A sum of squares for two coupled anharmonic coordinates

(a) A particle in two dimensions has H = −∇² + V with V = x⁴/2 + x²y²/4 + y⁴ − xy²/4 (ħ²/2m = 1). E₀ is its lowest energy. Enclose E₀ between a sum of squares and a Gaussian.
(b) As in (a), with V = x⁴/2 + 2x²y² + y⁴ − xy²/4.
(c) As in (a), with V = x⁴/2 + 9x²y² + y⁴ − xy²/4.

Bounds are rounded outwards (lower ones down, upper ones up). Gaps and percentages come from the rounded numbers as printed.

(a) For any real vector field W, H = ΣAᵢ†Aᵢ + U with Aᵢ = ∂ᵢ + Wᵢ and U = V + div W − |W|². So E₀ ≥ min U.

W = (x, y) has div W = 2 and |W|² = x² + y², so
  U = x⁴/2 + x²y²/4 + y⁴ − xy²/4 − x² − y² + 2
    = (1/2)(x² + y²/4 − 11/10)² + (31/32)(y² − 4x/31 − 58/155)² + (13/155)(x − 29/52)² + 6413/5200
and E₀ ≥ 6413/5200 > 1.23.

W = (3x/4 − 3/40, y) has div W = 7/4 and |W|² = 9x²/16 + y² − 9x/80 + 9/1600, so
  U = x⁴/2 + x²y²/4 + y⁴ − xy²/4 − 9x²/16 − y² + 9x/80 + 2791/1600
    = (1/2)(x² + y²/4 − 47/80)² + (31/32)(y² − 4x/31 − 273/620)² + (11/1240)(x + 3/22)² + 4871/3520
and E₀ ≥ 4871/3520 > 1.38.

Upper bound. Let ψ² be Gaussian with variances (α, β) and mean (x₀, 0), so that its kinetic energy is 1/(4α) + 1/(4β). Here ⟨V⟩ = x₀⁴/2 + 3x₀²α + 3α²/2 + x₀²β/4 + αβ/4 + 3β² − x₀β/4. With α = 2/5, β = 2/5 and x₀ = 0, E₀ ≤ (5/8 + 5/8) + (6/25 + 1/25 + 12/25) = 201/100 = 2.01.

So 1.38 ≤ E₀ ≤ 2.01, a gap of 32% of the zero-point energy (1.94). Numerically (uncertified) E₀ ≈ 1.940. On the same scale the lower bounds 1.23 and 1.38 miss it by 37% and 29%, and the upper by 3.6%.

(b) W = (x, y) has div W = 2 and |W|² = x² + y², so
  U = x⁴/2 + 2x²y² + y⁴ − xy²/4 − x² − y² + 2
    = (1/2)(x² + 4y²/3 − 1)² + y⁴/9 + (2/3)(xy − 3y/16)² + 119y²/384 + 3/2
and E₀ ≥ 3/2 = 1.5.

W = (x, 7y/6) has div W = 13/6 and |W|² = x² + 49y²/36, so
  U = x⁴/2 + 2x²y² + y⁴ − xy²/4 − x² − 49y²/36 + 13/6
    = (1/2)(x² + 4y²/3 − 1)² + (1/9)(y² − 7/20)² + (2/3)(xy − 3y/16)² + 17y²/640 + 5951/3600
and E₀ ≥ 5951/3600 > 1.653.

Upper bound. Here ⟨V⟩ = x₀⁴/2 + 3x₀²α + 3α²/2 + 2x₀²β + 2αβ + 3β² − x₀β/4. With α = 1/3, β = 1/3 and x₀ = 0, E₀ ≤ (3/4 + 3/4) + (1/6 + 2/9 + 1/3) = 20/9 < 2.223.

So 1.653 ≤ E₀ ≤ 2.223, a gap of 26% of the zero-point energy (2.17). Numerically (uncertified) E₀ ≈ 2.1693. On the same scale the lower bounds 1.500 and 1.653 miss it by 31% and 24%, and the upper by 2.5%.

(c) W = (x, y) has div W = 2 and |W|² = x² + y², so
  U = x⁴/2 + 9x²y² + y⁴ − xy²/4 − x² − y² + 2
    = (1/2)(x² + y² − 1)² + (1/2)(y² − 1/3)² + 8(xy − y/64)² + 509y²/1536 + 13/9
and E₀ ≥ 13/9 > 1.44.

W = (x, 5y/4) has div W = 9/4 and |W|² = x² + 25y²/16, so
  U = x⁴/2 + 9x²y² + y⁴ − xy²/4 − x² − 25y²/16 + 9/4
    = (1/2)(x² + 5y²/4 − 17/16)² + (7/32)(y² − 23/28)² + (31/4)(xy − y/62)² + x²/16 + 61y²/496 + 689/448
and E₀ ≥ 689/448 > 1.53.

Upper bound. Here ⟨V⟩ = x₀⁴/2 + 3x₀²α + 3α²/2 + 9x₀²β + 9αβ + 3β² − x₀β/4. With α = 1/4, β = 1/4 and x₀ = 0, E₀ ≤ (1 + 1) + (3/32 + 9/16 + 3/16) = 91/32 < 2.85.

So 1.53 ≤ E₀ ≤ 2.85, a gap of 48% of the zero-point energy. Numerically (uncertified) E₀ ≈ 2.746. On the same scale the lower bounds 1.44 and 1.53 miss it by 48% and 44%, and the upper by 3.8%.